Solvable potentials from below for an octic potential in two dimensions

A particle in two dimensions has H = −∇² + V with V = 9r⁸ − 4r⁶ − r⁴/4 (ħ²/2m = 1). E₀ < E₁ < … are its levels among radial states. Bound the first levels from below, each by its own solvable potential, and enclose the spacing E₁ − E₀.

Bounds are rounded outwards (lower ones down, upper ones up). Percentages and bounds on E₁ − E₀ come from the rounded numbers as printed.

Here ∇²ψ = ψ″ + ψ′/r, with weight r.

By the min–max principle, V ≥ V₀ + C everywhere puts each level at least C above the matching level of V₀. The best V₀ can differ for each n.

Level n = 0. The harmonic potential V₀ = 4r² has levels eₙ = 2(4n + 2). Since
  V − V₀ + 9/4 = 9r⁸ − 4r⁶ − r⁴/4 − 4r² + 9/4 = (r² − 2/3)²(9r⁴ + 8r² + 215/84) + (27/7)(r² − 29/54)² ≥ 0
min–max gives E₀ ≥ 4 − 9/4 = 7/4.

Level n = 1. The harmonic potential V₀ = 16r² has levels eₙ = 4(4n + 2). Since
  V − V₀ + 12 = 9r⁸ − 4r⁶ − r⁴/4 − 16r² + 12 = r²(r² − 1)²(9r² + 14) + (75/4)(r² − 4/5)² ≥ 0
min–max gives E₁ ≥ 24 − 12 = 12.

Level n = 2. The harmonic potential V₀ = 25r² has levels eₙ = 5(4n + 2). Since
  V − V₀ + 102/5 = 9r⁸ − 4r⁶ − r⁴/4 − 25r² + 102/5 = (r² − 1)²(9r⁴ + 14r² + 15) + (15/4)(r² − 6/5)² ≥ 0
min–max gives E₂ ≥ 50 − 102/5 = 148/5.

Upper bounds. The eigenvalues of H on any two-dimensional subspace, its Ritz values, lie above E₀ and E₁ in turn. Take φ = e^(−5r²/2) and the orthogonal χ = (r² − 1/5)φ. Matrix elements are taken as (g, Hh) = ∫(g′h′ + Vgh). Averaging over the normalized φ², ⟨rⁿ⁺²⟩/⟨rⁿ⟩ = (n + 2)/10, so ⟨r²⟩ = 1/5, ⟨r⁴⟩ = 2/25, ⟨r⁶⟩ = 6/125, ⟨r⁸⟩ = 24/625, ⟨r¹⁰⟩ = 24/625 and ⟨r¹²⟩ = 144/3125. Then
  (φ, Hφ) = ⟨9r⁸ − 4r⁶ − r⁴/4 + 25r²⟩ = 216/625 − 24/125 − 1/50 + 5 = 6417/1250
  (φ, Hχ) = ⟨9r¹⁰ − 29r⁸/5 + 11r⁶/20 + 501r⁴/20 − 15r²⟩ = 216/625 − 696/3125 + 33/1250 + 501/250 − 3 = −2646/3125
  (χ, Hχ) = ⟨9r¹² − 38r¹⁰/5 + 171r⁸/100 + 1247r⁶/50 − 3001r⁴/100 + 9r²⟩ = 1296/3125 − 912/3125 + 1026/15625 + 3741/3125 − 3001/1250 + 9/5 = 24527/31250
  ‖χ‖² = ⟨r⁴ − 2r²/5 + 1/25⟩ = 2/25 − 2/25 + 1/25 = 1/25
The Ritz values solve (E − 6417/1250)(E − 24527/1250) = 7001316/390625, so E₀ ≤ 7736/625 − √((1811/250)² + 7001316/390625) < 4.0 and E₁ ≤ 7736/625 + √((1811/250)² + 7001316/390625) < 20.8.

So 1.7 ≤ E₀ ≤ 4.0 and 12.0 ≤ E₁ ≤ 20.8, which gives 8.0 ≤ E₁ − E₀ ≤ 19.1. Numerically (not certified) the levels are 3.82, 19.19 and 43.77, so the lower bounds 1.7, 12.0 and 29.6 miss by 14%, 47% and 92% of the first spacing.